Bounds on the charge dispersion of a superconducting island with Josephson energy −15 cos φ − cos 2φ − 1.2 cos 4φ

A superconducting island has H = 4(n − g)² + V in units of its charging energy e²/2C, with V = −15 cos φ − cos 2φ − 1.2 cos 4φ. The phase φ has period 2π, and n = −i d/dφ counts Cooper pairs, with no cut-off. The offset charge is g. V has a local minimum of −17.2 at φ = 0; a local minimum of 12.8 at φ = π; local maxima of 13.2 at φ ≈ ±2.71. Bound the charge dispersion, Δ, which is the ground energy at g = ½ minus that at g = 0.

Bounds, including derived ones, are rounded outwards (lower ones down, upper ones up). The relative width of Δ's interval comes from the printed numbers.

Gauging g away makes ψ periodic at g = 0 and antiperiodic at g = ½. Let E₀ be the lowest periodic level, and E₊ and E₋ the lowest even and odd antiperiodic ones, so that Δ = min(E₊, E₋) − E₀. In z = cos φ, V = −9.6z⁴ + 7.6z² − 15z − 0.2. Each of these states has the sign of a known function G, so μₜ = ∫zᵗ Gψ dφ are moments of a positive measure (Handy and Bessis). Write (H − E)Gh = GR, with primes for d/dz. Then ∫GRψ = 0 for h = zᵗ is their recursion, and their Hankel minors are nonnegative.
For E₀, with G = 1 and μ₀ = 1:
  R = (4z² − 4)h″ + 4zh′ + (−9.6z⁴ + 7.6z² − 15z − 0.2 − E)h
  −9.6μₜ₊₄ + 7.6μₜ₊₂ − 15μₜ₊₁ + [0.2(20t² − 1) − E]μₜ − 4t(t − 1)μₜ₋₂ = 0
  μ₄ = (−1 − 5E − 75μ₁ + 38μ₂)/48
  μ₅ = (19μ₁ − 5Eμ₁ − 75μ₂ + 38μ₃)/48
  μ₆ = (−979 − 95E − 1425μ₁ + 2618μ₂ − 120Eμ₂ − 1800μ₃)/1152
  μ₂μ₄ − μ₃² = (−μ₂ − 5Eμ₂ − 75μ₁μ₂ + 38μ₂² − 48μ₃²)/48 ≥ 0
For E₊, with G = cos(φ/2) and μ₀ = 1:
  R = (4z² − 4)h″ + (8z − 4)h′ + (−9.6z⁴ + 7.6z² − 15z + 0.8 − E)h
  −9.6μₜ₊₄ + 7.6μₜ₊₂ − 15μₜ₊₁ + [0.8(5t² + 5t + 1) − E]μₜ − 4tμₜ₋₁ − 4t(t − 1)μₜ₋₂ = 0
  μ₄ = (4 − 5E − 75μ₁ + 38μ₂)/48
  μ₅ = (−20 + 44μ₁ − 5Eμ₁ − 75μ₂ + 38μ₃)/48
  μ₆ = (−884 − 95E − 2385μ₁ + 3698μ₂ − 120Eμ₂ − 1800μ₃)/1152
  μ₂μ₄ − μ₃² = (4μ₂ − 5Eμ₂ − 75μ₁μ₂ + 38μ₂² − 48μ₃²)/48 ≥ 0
For E₋, with G = sin(φ/2) and μ₀ = 1:
  R = (4z² − 4)h″ + (8z + 4)h′ + (−9.6z⁴ + 7.6z² − 15z + 0.8 − E)h
  −9.6μₜ₊₄ + 7.6μₜ₊₂ − 15μₜ₊₁ + [0.8(5t² + 5t + 1) − E]μₜ + 4tμₜ₋₁ − 4t(t − 1)μₜ₋₂ = 0
  μ₄ = (4 − 5E − 75μ₁ + 38μ₂)/48
  μ₅ = (20 + 44μ₁ − 5Eμ₁ − 75μ₂ + 38μ₃)/48
  μ₆ = (−884 − 95E − 465μ₁ + 3698μ₂ − 120Eμ₂ − 1800μ₃)/1152
  μ₂μ₄ − μ₃² = (4μ₂ − 5Eμ₂ − 75μ₁μ₂ + 38μ₂² − 48μ₃²)/48 ≥ 0

An h with R > 0 contradicts this, and so excludes E. For G = 1 and E = −9.6,
  h = −z⁴ − z³ − z² − 3z − 0.7
  h′ = −4z³ − 3z² − 2z − 3
  h″ = −12z² − 6z − 2
  R = 9.6z⁸ + 9.6z⁷ + 2z⁶ + 36.2z⁵ − 59.28z⁴ − 53.2z³ + 62.28z² − 5.7z + 1.42
R is positive for −1 < z < 1, with minimum 0.21 at z ≈ 0.892. Here h changes sign at z ≈ −0.250. Kept only where h < 0, so that hR < 0, the test function is a trial state of energy below E, so E₀ < −9.6.
For G = cos(φ/2) and E = −12.5,
  h = z² + 1
  h′ = 2z
  h″ = 2
  R = −9.6z⁶ − 2z⁴ − 15z³ + 44.9z² − 23z + 5.3
R is positive for −1 < z < 1. As h > 0 too, the local energy E + R/h exceeds E, and E₊ > −12.5 (Barta).
The table has the best bounds found as more moments are used, each with an exactly checked h. Diagonalization guides the search for E.

moments up to | E₀ | E₊ | E₋ | Δ | seconds
z⁴ | [−17.3, 13.3] | [−16.3, 14.4] | [−16.3, 14.3] | ≤ 31.6 | 0.1
z⁶ | [−12.6, −6.9] | [−11.9, −7.9] | [−4.0, 2.0] | ≤ 4.7 | 0.1
z⁸ | [−10.76, −9.83] | [−10.56, −10.02] | [−0.4, 1.2] | ≤ 0.74 | 0.1
z¹⁰ | [−10.371, −10.303] | [−10.352, −10.317] | [0.478, 0.559] | ≤ 0.054 | 0.2
z¹² | [−10.3403, −10.3355] | [−10.3375, −10.3352] | [0.5222, 0.5294] | ≤ 0.0051 | 0.2
z¹⁶ | [−10.3378915, −10.3378828] | [−10.3364778, −10.3364742] | [0.526276, 0.526289] | [0.0014050, 0.0014173] | 0.3
z²⁰ | [−10.33788715, −10.33788714] | [−10.33647609, −10.33647608] | [0.52628308, 0.52628310] | [0.00141105, 0.00141107] | 0.5

The last interval for Δ has a width of 1.4×10⁻⁵ times its midpoint. At g = ½ the ground state is even about φ = 0 in this gauge, and the first excitation energy lies in [10.86275916, 10.86275919].

The same method gives Δ as the capacitance is scaled, with V and the unit of energy kept. The factor 3 was not tried, as diagonalization gives too small a Δ there.

factor | Δ
0.5 | [0.0461604, 0.0461634]
1 | [0.00141105, 0.00141107]
2 | [0.00000986528, 0.00000986563]